Weighted Anderson clusters for the spin-½ Heisenberg ladder with unequal legs, and with four-spin exchange

Each cell n ∈ ℤ has spins aₙ and bₙ of length ½ (ħ = 1), and

H = Σₙ [aₙ·aₙ₊₁ + 0.5 bₙ·bₙ₊₁ + 0.25 aₙ·bₙ + 2 (aₙ·aₙ₊₁)(bₙ·bₙ₊₁)].

Bound the ground-state energy per cell, e, by sharing each coupling among its copies in a finite cluster, equally and then optimally.

Gaps come from the printed, rounded bounds.

If the translates of K add up to H, then e is at least K's lowest level. All bounds are verified and rounded outwards. On the consecutive sites a₁, b₁, a₂, b₂ (written a₁…b₂), equal shares give

K = a₁·a₂ + (1/2) b₁·b₂ + (1/8) (a₁·b₁ + a₂·b₂) + 2 (a₁·a₂)(b₁·b₂).

For total spin 1, with a₁ + b₁ and a₁ + b₁ + a₂ of lengths (0, ½), (1, ½) or (1, 3/2), the matrix is [[−3/16, −7√3/24, √6/6], [−7√3/24, −11/16, −√2/8], [√6/6, −√2/8, −3/16]]. The sectors of K begin at (3 − 2√3)/16 ≈ −0.029 for total spin 0 (2 multiplets), −(12 + √17)/16 ≈ −1.008 for 1 (3) and 0.5625 for 2 (1). So e ≥ −1.008.

On a₁…a₃, equal shares give

K = (1/2) (a₁·a₂ + a₂·a₃ + b₁·b₂) + (1/8) (a₁·b₁ + a₂·b₂) + 2 (a₁·a₂)(b₁·b₂).

The sectors of K begin at −0.928 for total spin ½ (5 multiplets), −0.699 for 3/2 (4) and 0.5625 for 5/2 (1). So e ≥ −0.928.

The lowest multiplet has ⟨a₁·a₂⟩ = 0.16 and ⟨a₂·a₃⟩ = −0.61; ⟨a₁·b₁⟩ = −0.16 and ⟨a₂·b₂⟩ = −0.09. To first order, moving part of a positive coupling to a copy with a higher mean raises the level. Optimizing and rounding gives

K = 0.7 a₁·a₂ + 0.3 a₂·a₃ + 0.5 b₁·b₂ + 0.25 a₂·b₂ + 2 (a₁·a₂)(b₁·b₂).

The sectors of K begin at −0.828 for total spin ½, −0.822 for 3/2 and 0.5625 for 5/2. So e ≥ −0.828. This cluster's −0.826 in the table below uses the shares before rounding.

Matrix-product states of bond dimension χ give e ≤ −0.572 (χ = 2), −0.630 (χ = 4), −0.662 (χ = 8), −0.673 (χ = 16), −0.677 (χ = 32) and −0.678 (χ = 48). For 12 of the 21 clusters tried, picked by their results, the table has the lower bound with equal shares, that level's total spin, and the bound with optimized shares. A gap is the distance to −0.678 as a fraction of |e| ≈ 0.678.

cluster | spins | states | equal shares | total spin | gap | optimized | gap | time
a₁…b₂ | 4 | 16 | −1.008 | 1 | 49% | −1.008 | 49% | 0.01 s
a₁…a₃ | 5 | 32 | −0.928 | ½ | 37% | −0.826 | 22% | 0.02 s
a₁…b₃ | 6 | 64 | −0.791 | 1 | 17% | −0.791 | 17% | 0.03 s
a₁…a₄ | 7 | 128 | −0.843 | ½ | 24% | −0.783 | 15% | 0.06 s
a₁…b₄ | 8 | 256 | −0.805 | 0 | 19% | −0.771 | 14% | 0.2 s
a₁…a₅ | 9 | 512 | −0.778 | ½ | 15% | −0.753 | 11% | 0.3 s
a₁…b₅ | 10 | 1024 | −0.758 | 0 | 12% | −0.726 | 7.1% | 0.7 s
a₁…a₆ | 11 | 2048 | −0.775 | ½ | 14% | −0.726 | 7.1% | 2 s
a₁…b₆ | 12 | 4096 | −0.747 | 1 | 10% | −0.713 | 5.2% | 4 s
a₁…a₇ | 13 | 8192 | −0.748 | ½ | 10% | −0.710 | 4.7% | 6 s
a₁…b₇ | 14 | 16384 | −0.723 | 1 | 6.6% | −0.702 | 3.5% | 9 s
b₁…a₈ | 14 | 16384 | −0.762 | 1 | 12% | −0.710 | 4.7% | 17 s

So −0.702 ≤ e ≤ −0.678. The lower bound comes from the row a₁…b₇, by a separate certificate that is not printed. Optimized, a₁…b₆ already beats the −0.723 of 14 spins with equal shares. On a₁…a₆ optimizing gains 0.049. With the rest kept equal, reweighting aₙ·aₙ₊₁ alone recovers 68% of the unrounded gain; bₙ·bₙ₊₁ alone, 31%; aₙ·bₙ alone, 3%; (aₙ·aₙ₊₁)(bₙ·bₙ₊₁) alone, 28% (separate gains need not add up).

On a₁…b₇, the rounded shares below, listed from left to right, prove e ≥ −0.706. This cluster's −0.702 in the table above uses the shares before rounding. At the optimum, some state of the lowest level gives all copies of a term one mean. The means are uncertified.

term | copies' means at equal shares | new shares | common mean at the optimum | trial state
aₙ·aₙ₊₁ | −0.47, −0.19, −0.35, −0.35, −0.19, −0.47 | 0.08, 0.17, 0.25, 0.25, 0.17, 0.08 | −0.316 | −0.315
bₙ·bₙ₊₁ | −0.02, −0.28, −0.06, −0.06, −0.28, −0.02 | 0.04, 0.09, 0.12, 0.12, 0.09, 0.04 | −0.141 | −0.146
aₙ·bₙ | −0.05, −0.06, −0.04, 0.01, −0.04, −0.06, −0.05 | 0.02, 0.02, 0.05, 0.07, 0.05, 0.02, 0.02 | −0.052 | −0.064
(aₙ·aₙ₊₁)(bₙ·bₙ₊₁) | −0.18, −0.14, −0.14, −0.14, −0.14, −0.18 | 0.14, 0.36, 0.5, 0.5, 0.36, 0.14 | −0.151 | −0.137

Periodic rings have the uncertified energies per cell −0.6736 for 6 cells (above [−0.702, −0.678]), −0.6735 for 7 (above) and −0.6936 for 8 (inside).

With coupling J on (aₙ·aₙ₊₁)(bₙ·bₙ₊₁), the cluster a₁…a₃ has these rounded best shares. The upper bounds use χ ≤ 16.

J | equal-share bound | shares of aₙ·aₙ₊₁ | aₙ·bₙ | e ≥ | e ≤
0.5 | −0.772 | 0.7, 0.3 | 0.1, 0.15 | −0.706 | −0.610
1 | −0.785 | 0.75, 0.25 | 0, 0.25 | −0.670 | −0.584
3 | −1.102 | 0.7, 0.3 | 0, 0.25 | −1.012 | −0.819
4 | −1.283 | 0.7, 0.3 | 0, 0.25 | −1.198 | −0.973